The spin of seven strongly repelling electrons on an eight-dot piece of the triangular lattice

The dots, with one orbital each, lie on a triangular grid:

 1   2   3
   4   5   6
         7   8

The 13 nearest-neighbour bonds are 1–2–3, 4–5–6–7–8, 1–4, 2–4, 2–5, 3–5, 3–6, 5–7 and 6–8. The Hamiltonian is H = −t Σ hᵢⱼ + U Σ nᵢ↑nᵢ↓, where hᵢⱼ = Σσ (c†ᵢσ cⱼσ + h.c.) hops along a bond. Here t = 1, so energies are in units of t.

This finite Hubbard model holds seven electrons, and E(S) is its lowest energy with total spin S. Which spin does the ground state have at large U, and from which U on can that be proved?

Each U that suffices for the proof is rounded up, as are bounds marked ≤. Ratios come from the printed numbers.

The one-electron levels are −3.52015, −2, −0.55754, 0.28408, 1 (twice), 1.79360 and 2. The fully polarized state fills the lowest seven, for an energy of −2.0000 at any U. There is one hole, and the product of the matrix elements −t is negative around the loop through dots 1, 2 and 4, so Nagaoka's sign condition fails. Let T be the hopping, P project on states with no doubly occupied dot, and Q = 1 − P. At U = ∞ only PTP is left.

S | multiplets in P | in Q | lowest of T | lowest of PTP
1/2 | 112 | 2240 | −11.8713 | −2.9637
3/2 | 112 | 1232 | −10.3138 | −2.9222
5/2 | 48 | 168 | −7.3138 | −2.7422
7/2 | 8 | 0 | −2.0000 | −2.0000

The doublet wins at U = ∞, and since that state feels no repulsion, its energy E* ≈ −2.9637 is an upper bound at every U. For another spin, let γ be the height of PTP above E*, and κ the depth of T below E*, so that Q(H − E*)Q ≥ U − κ. With B = QTP, the Schur complement shows that this spin lies above E* once U > κ + ‖B(PTP − E*)⁻¹B†‖, and more crudely once U > κ + ‖B‖²/γ. For S = 3/2 the crude value is about 7.3501 + 23.65/0.0415. Keeping all of QHQ gives the exact U at which the spin passes E*. Each value is rounded up and verified (1.6 s in all), and covers every larger U. S = 7/2 has no states in Q, and stays above E*.

S | κ | γ | ‖B‖² | U that suffices: crude | with the resolvent | with all of QHQ
3/2 | 7.3501 | 0.0415 | 23.65 | 578 | 557 | 549
5/2 | 4.3501 | 0.2215 | 15.55 | 74.6 | 73 | 67.4

So the ground state is a doublet for every U ≥ 549. The crude test asks for 1.05 times that, and the resolvent for 1.01 times. The doublet's own energy is lower at finite U, and an upper bound found at one U holds for all smaller U. Using it in place of E* extends the proof a step at a time.

from U | E(1/2) ≤ | first other spin to reach it | proved down to U
549 | −3.0085 | 3/2 | 264
264 | −3.0568 | 3/2 | 169
169 | −3.1090 | 3/2 | 122
122 | −3.1647 | 3/2 | 93.4
93.4 | −3.2258 | 3/2 | 74.4
74.4 | −3.2920 | 3/2 | 61
61 | −3.3632 | 3/2 | 51
51 | −3.4402 | 3/2 | 43.3

Together these prove S = 1/2 for all U ≥ 43.3, where we stop. Uncertified values of E(S) − E*, for the spins that depend on U, are:

U | S = 1/2 | S = 3/2 | S = 5/2
10 | −2.176 | −1.987 | −1.099
20 | −1.174 | −1.046 | −0.492
50 | −0.486 | −0.408 | −0.075
100 | −0.245 | −0.185 | 0.071
200 | −0.123 | −0.072 | 0.146
500 | −0.049 | −0.004 | 0.191
1000 | −0.025 | 0.019 | 0.206

Other electron numbers N < 8 go the same way.

N | E* | other S | κ | γ | ‖B‖² | U with the resolvent | with all of QHQ
2 | −5.9407 (S = 0) | 1 | −0.4206 | 0.4206 | 0.00 | 0 | 0
3 | −7.0527 (S = 1/2) | 3/2 | −0.9750 | 0.9750 | 0.00 | 0 | 0
4 | −7.2657 (S = 0) | 1 | 2.3321 | 0.3895 | 16.77 | 39.2 | 33.2
4 | the same | 2 | −1.4721 | 1.4721 | 0.00 | 0 | 0
5 | −6.5813 (S = 1/2) | 3/2 | 2.7325 | 0.6734 | 16.86 | 24.9 | 19.3
5 | the same | 5/2 | −1.7877 | 1.7877 | 0.00 | 0 | 0
6 | −5.1791 (S = 0) | 1 | 6.1347 | 0.1671 | 25.06 | 149 | 142
6 | the same | 2 | 3.1347 | 0.6663 | 16.62 | 25.9 | 20.5
6 | the same | 3 | −1.3855 | 1.3855 | 0.00 | 0 | 0